A particle in a convex hexagon

The vertices are A(0, 0), B(1, 0), C(6, 1), D(6, 3), E(3, 5) and F(0, 5). Bound the lowest eigenvalue λ of the continuum −∇² with hard walls.

Bounds are rounded outwards (lower ones down, upper ones up), and mean energies are rounded up. Gaps and errors come from the printed bounds.

Each side has a linear function d that vanishes on it, and a point's distance from it is d/|∇d|.

side | function | length | value at (5/2, 5/2) | length/distance
AB | d₁ = y | 1 | 5/2 | 2/5
BC | d₂ = 5y + 1 − x | √26 | 11 | 26/11
CD | d₃ = 6 − x | 2 | 7/2 | 4/7
DE | d₄ = 21 − 2x − 3y | √13 | 17/2 | 26/17
EF | d₅ = 5 − y | 3 | 5/2 | 6/5
FA | d₆ = x | 5 | 5/2 | 2

The area is S = 24.5, the perimeter P = 19.705, and the last column adds up to Q = 8.0645. As 3d₂ + 5d₄ + 13d₆ = 108, the inradius is R ≤ 108/(3√26 + 5√13 + 13) ≤ 2.332. With j = 2.4048255… the first zero of J₀, the classical inequalities for convex regions give:

name | inequality | bound
Hersch | λ ≥ (π/2R)² | 0.4537
Makai | λ ≥ (πP/4S)² | 0.3990
Faber–Krahn | λ ≥ πj²/S | 0.7415
Pólya–Szegő | λ ≤ j²Q/2S | 0.9519
Pólya | λ ≤ (πP/2S)² | 1.597

Next, |∇ψ|² = (∂yψ)² + (∂xψ)². The longest chords in these directions are 5×(0, 1) (between F and A) and 6×(1, 0) (between D and (0, 3)). On a chord t×v, the squared derivative along v costs at least π²/t², so λ ≥ π²(1/25 + 1/36) ≥ 0.6689.

Barta's bound is the infimum of −∇²φ/φ for a positive φ. With φ = d₁^0.2 d₂^0.8 d₃^0.8 d₄^0.4 d₅^0.6 d₆ that ratio is

0.16/d₁² + 4.16/d₂² + 0.16/d₃² + 3.12/d₄² + 0.24/d₅² − 1.6/(d₁d₂) + 0.48/(d₁d₄) + 0.24/(d₁d₅) − 1.28/(d₂d₃) + 8.32/(d₂d₄) + 4.8/(d₂d₅) + 1.6/(d₂d₆) − 1.28/(d₃d₄) + 1.6/(d₃d₆) − 1.44/(d₄d₅) + 1.6/(d₄d₆).

Exact Bernstein coefficients on 18 triangles show it to be at least 0.588. At (2.8, 2.6), where d = (2.6, 11.2, 3.2, 7.6, 2.4, 2.8), it is 0.5898. This bound is below Faber–Krahn's.

Crouzeix–Raviart elements prove λ₂ ≥ 1.79, so Temple's bound is mean − variance/(1.79 − mean). The trial states are d₁d₂d₃d₄d₅d₆ times a polynomial. The mean energy and variance below belong to the polynomial that is best for Temple, and Rayleigh's upper bound has its own.

degree | terms | mean | variance | Temple | Rayleigh | gap/Rayleigh | time
0 | 1 | 0.9504 | 0.5263 | 0.3235 | 0.9504 | 66% | 5 ms
1 | 3 | 0.8834 | 0.344 | 0.5039 | 0.8747 | 42% | 6 ms
2 | 6 | 0.8785 | 0.3299 | 0.5165 | 0.8550 | 40% | 7 ms
4 | 15 | 0.86802 | 0.2324 | 0.6159 | 0.8439 | 27% | 10 ms
6 | 28 | 0.9384 | 0.210 | 0.6918 | 0.8408 | 18% | 20 ms
8 | 45 | 1.0011 | 0.2071 | 0.7385 | 0.83975 | 12% | 30 ms

Lehmann–Goerisch with 621 quintic finite-element functions gives 0.8389027 ≤ λ ≤ 0.8389031. Measured from the latter, Temple's error at degree 8 is about 120 times Rayleigh's. At B, with 168.7°, ψ grows as r^1.07, but these polynomials as r².